Eight spin-polarized electrons on Haldane's sphere at 2l = 17 with V₁ and V₃ repulsion

N = 8 spin-polarized electrons share the 18 orbitals of one Landau level on a sphere, a finite shell with l = 17/2. That is one flux quantum above the value 2l = (5/2) N − 4 of Jain's ν = 2/5 state. With n_m the number of pairs of angular momentum 2l − m (m odd), and Haldane's pseudopotentials V_m as coefficients,
H = n₁ + 0.25 n₃.
Bound the ground-state energy E.

Bounds are rounded outwards (lower ones down, upper ones up), and the certificate's constant down. Gaps come from the printed numbers, and the shares of the excess are rounded to sum to 100%.

The 9 numbers n_m ≥ 0 sum to 28. Spread evenly over the pair states they give 7.37, the mean energy of all 43,758 states. The occupations 001111000000111100 of the L_z orbitals give E ≤ 5.11. An unrestricted determinant (0.1 s) gives E ≤ 4.81. The best vector in 1,514 occupation states (60 ms) gives E ≤ 4.05. Gaps to the best upper bound are given as shares of the 3.32 gained below that mean.

Minimizing ⟨H⟩ over mean n_m, under conditions that every state obeys, bounds E from below. The rank-k density multipole has the square G_k = 8 + 2 Σ R_k(m) n_m ≥ 0, where the 6j symbol in R_k(m) = 18(−1)^m{17/2 17/2 17−m; 17/2 17/2 k} makes it a polynomial in x = (17 − m)(18 − m)/161.5 − 1: R₁ = x, R₂ = (969 x² + 6 x − 323)/640.
The G_k with k ≤ 1 leave the bound at the trivial 0.
With G₁ and G₂ alone, the minimum 2.03 has n₃ ≈ 8.13, n₅ ≈ 13.91 and n₁₇ ≈ 5.97, where R₂ ≈ −0.365, −0.503, 1.000 and G₁ = G₂ = 0. Dually, with rounded multipliers, every V_m ≥ 0.2112 + 0.5910 R₁ + 0.3798 R₂, and Σ R_k n_m ≥ −4, so E ≥ 28·0.2112 − 4·0.9708 ≥ 2.03.
With G₁, …, G₃ alone, the minimum 3.03 has n₃ ≈ 12.14, n₅ ≈ 5.96, n₁₁ ≈ 9.00 and n₁₃ ≈ 0.891, where R₃ ≈ −0.402, 0.036, 0.110, −0.358 and G₁ = G₂ = G₃ = 0. Dually, again with rounded multipliers, every V_m ≥ 0.3482 + 0.7870 R₁ + 0.6559 R₂ + 0.2361 R₃, so E ≥ 28·0.3482 − 4·1.6790 ≥ 3.03.
With G₁, …, G₁₀ alone, the minimum 3.04 has n₁ ≈ 0.463, n₃ ≈ 10.34, n₅ ≈ 7.95, n₁₁ ≈ 7.01 and n₁₃ ≈ 2.24, where R₉ ≈ −0.050, −0.352, 0.197, −0.327, 0.175 and G₁ = G₂ = G₃ = G₉ = 0.
Each row gives the bound, and the multipole that its minimum violates most, both from unrounded n_m.
conditions | E ≥ | gap | worst multipole | time
G_k, k ≤ 1 | 0.00 | 122% | G₂ = −17 | <1 ms
G_k, k ≤ 2 | 2.03 | 61% | G₁₁ = −15 | <1 ms
G_k, k ≤ 3 | 3.03 | 31% | G₉ = −3.8 | <1 ms
G_k, k ≤ 4 | 3.03 | 31% | G₉ = −3.8 | <1 ms
G_k, k ≤ 5 | 3.03 | 31% | G₉ = −3.8 | <1 ms
G_k, k ≤ 6 | 3.03 | 31% | G₉ = −3.8 | <1 ms
G_k, k ≤ 8 | 3.03 | 31% | G₉ = −3.8 | 1 ms
G_k, k ≤ 10 | 3.04 | 30% | G₁₂ = −0.36 | 1 ms
G_k, k ≤ 12 | 3.05 | 30% | all ≥ 0 | 1 ms

A rounded certificate for the full linear program subtracts
0.4044 G₁ + 0.3365 G₂ + 0.1333 G₃ + 0.008 G₁₂
from H, leaving the constant −7.0576 and pair energies ≥ 0.3609. So E ≥ 28·0.3609 − 7.0576 ≥ 3.04. The best trial state's excess of 1.01 over that sits, by unrounded values, in G₃ (45%), G₂ (32%), n₇ (13%) and n₁₅ (5%), with the other 5% in smaller terms. The unrounded certificate, which isn't printed, proves the stronger 3.05.

For cubic O, O†O + OO† has no three-body part, so it constrains the n_m too. Its positivity for O = a†a†a† (T1: 21 blocks up to 3×3, 20 ms) gives 3.44 (gap 18%). Adding O = a†a†a (T2: 25 blocks up to 9×9, 0.1 s) gives 3.74 (gap 9.3%). In all, 3.74 ≤ E ≤ 4.05, with the lower bound from the run with T2, whose own certificate isn't printed.

The mean n_m at each optimum, and the structure factor from all the unrounded n_m (uncertified):
m | x | spread evenly | linear program | + T1, T2 | best trial
1 | 0.68 | 6.04 | 0.58 | 1.32 | 2.16
3 | 0.30 | 5.31 | 9.88 | 9.69 | 7.53
5 | −0.03 | 4.58 | 8.45 | 5.28 | 5.97
7 | −0.32 | 3.84 | 0 | 2.37 | 4.05
9 | −0.55 | 3.11 | 0 | 2.87 | 2.83
11 | −0.74 | 2.38 | 6.51 | 3.40 | 1.99
13 | −0.88 | 1.65 | 2.58 | 2.24 | 1.75
15 | −0.96 | 0.92 | 0 | 0.76 | 1.38
17 | −1.00 | 0.18 | 0 | 0.08 | 0.34
G_k/8 for k = 1, …, 12, linear program: 0, 0, 0, 1.24, 2.60, 0.27, 0.81, 1.07, 0.12, 0.30, 0.12, 0.
+ T1, T2: 0.00, 0.10, 0.26, 1.06, 1.84, 1.03, 0.75, 0.50, 0.32, 0.27, 0.34, 0.49.
Best trial: 0.00, 0.12, 0.42, 1.35, 1.08, 1.04, 0.74, 0.61, 0.50, 0.43, 0.42, 0.46.

With the same H and other fluxes:
2l | E ≥ | E ≤
15 | 5.14 | 5.38
16 | 4.42 | 4.54
17 | 3.74 | 4.05
18 | 3.15 | 3.59
The cusp E(16) + E(18) − 2E(17) lies between −0.53 and 0.65, which leaves its sign open.